Ground-state phase diagram of the Ising model on the simple cubic lattice

The infinite simple cubic lattice consists of the integer points (x, y, z), with metric R² = x² + y² + z². Each site has a spin σ = ±1, and H = Σ J σᵢσⱼ + Σ Y σᵢσⱼσₖσₗ, counting each pair once, with couplings labelled by symmetry class. Y acts on every image of the tetrahedron (0,0,0), (1,0,0), (0,1,0), (0,0,1) (8 per site).

class | R² | example | pairs per site
1 | 1 | (0,0,0) to (1,0,0) | 3
2 | 2 | (0,0,0) to (1,1,0) | 6

Bound the ground-state energy per site, E₀, for all real J₁, J₂ and Y.

With spatial averages C = ⟨σᵢσⱼ⟩ and U = ⟨σᵢσⱼσₖσₗ⟩, the energy per site is E = 3J₁C₁ + 6J₂C₂ + 8YU. An inequality that holds in every state of a small cluster can be averaged over all the cluster's symmetry images. That makes it a linear constraint on these moments in any configuration, periodic or not. Below, a, b, c, … are the values on a cluster's sites, in order, and brackets give the classes of their pairs.

On the tetrahedron a (0,0,0), b (1,0,0), c (0,1,0), d (0,0,1), add these lines, whose means follow the arrows:
  −(ab + ac + ad) → −3C₁
  −(bc + bd + cd) → −3C₂
  3abcd → 3U
Over 2⁴ states the least sum is −3, so L₁ = 1 − C₁ − C₂ + U ≥ 0.
On the sites of L₁, add:
  ab + ac + ad → 3C₁
  −(bc + bd + cd) → −3C₂
  −3abcd → −3U
Over 2⁴ states the least sum is −3, so L₂ = 1 + C₁ − C₂ − U ≥ 0.
On the tetrahedron a (0,0,0), b (1,0,0), c (0,1,0), d (0,0,1) [ab, ac, ad in class 1; bc, bd, cd in 2; abcd in U], ⟨(1−a)(1+b)(1+c)(1+d) + (1+a)(1−b)(1−c)(1−d)⟩ = 2 − 6C₁ + 6C₂ − 2U, so L₃ = 1 − 3C₁ + 3C₂ − U ≥ 0.
On the sites of L₃, ⟨(1−a)(1−b)(1−c)(1−d) + (1+a)(1+b)(1+c)(1+d)⟩ = 2 + 6C₁ + 6C₂ + 2U, so L₄ = 1 + 3C₁ + 3C₂ + U ≥ 0.

These enclose a polytope with 4 vertices. As E is linear, its least value at a vertex bounds E₀ from below.

vertex | k with Lₖ = 0 | C₁ | C₂ | U | E
I | 1, 2, 3 | 1 | 1 | 1 | 3J₁ + 6J₂ + 8Y
II | 1, 3, 4 | 1/3 | −1/3 | −1 | J₁ − 2J₂ − 8Y
III | 2, 3, 4 | −1/3 | −1/3 | 1 | 8Y − J₁ − 2J₂
IV | 1, 2, 4 | −1 | 1 | −1 | 6J₂ − 3J₁ − 8Y

Periodic structures realize these:
I: σ = +1 everywhere.
II: σ = −1 only where z ≡ 0 mod 2 (2-site cell).
III: σ = −1 only where y + z ≡ 0 mod 2 (2-site cell).
IV: σ = −1 only where x + y + z ≡ 0 mod 2 (2-site cell, rock-salt order).

As all 4 are realized, the bound is always exact. A realized vertex is a ground state wherever no adjacent vertex (in brackets) is lower:
I: J₁ + 4J₂ + 8Y ≤ 0 (II), J₁ + 2J₂ ≤ 0 (III), 3J₁ + 8Y ≤ 0 (IV).
II: J₁ + 4J₂ + 8Y ≥ 0 (I), 8Y ≥ J₁ (III), 2J₂ ≥ J₁ (IV).
III: J₁ + 2J₂ ≥ 0 (I), J₁ ≥ 8Y (II), 4J₂ ≥ J₁ + 8Y (IV).
IV: 3J₁ + 8Y ≥ 0 (I), J₁ ≥ 2J₂ (II), J₁ + 8Y ≥ 4J₂ (III).

The last table starts from the box in which each moment has its own range, and admits the Lₖ by cluster size. It counts the region's vertices and those that a structure realizes. The searches whose results were kept took 0.09 s, with candidate clusters and inequalities already listed.

inequalities | vertices | realized | relative volume
none | 8 | 2 | 6.75
up to 4 sites | 4 | 4 | 1.00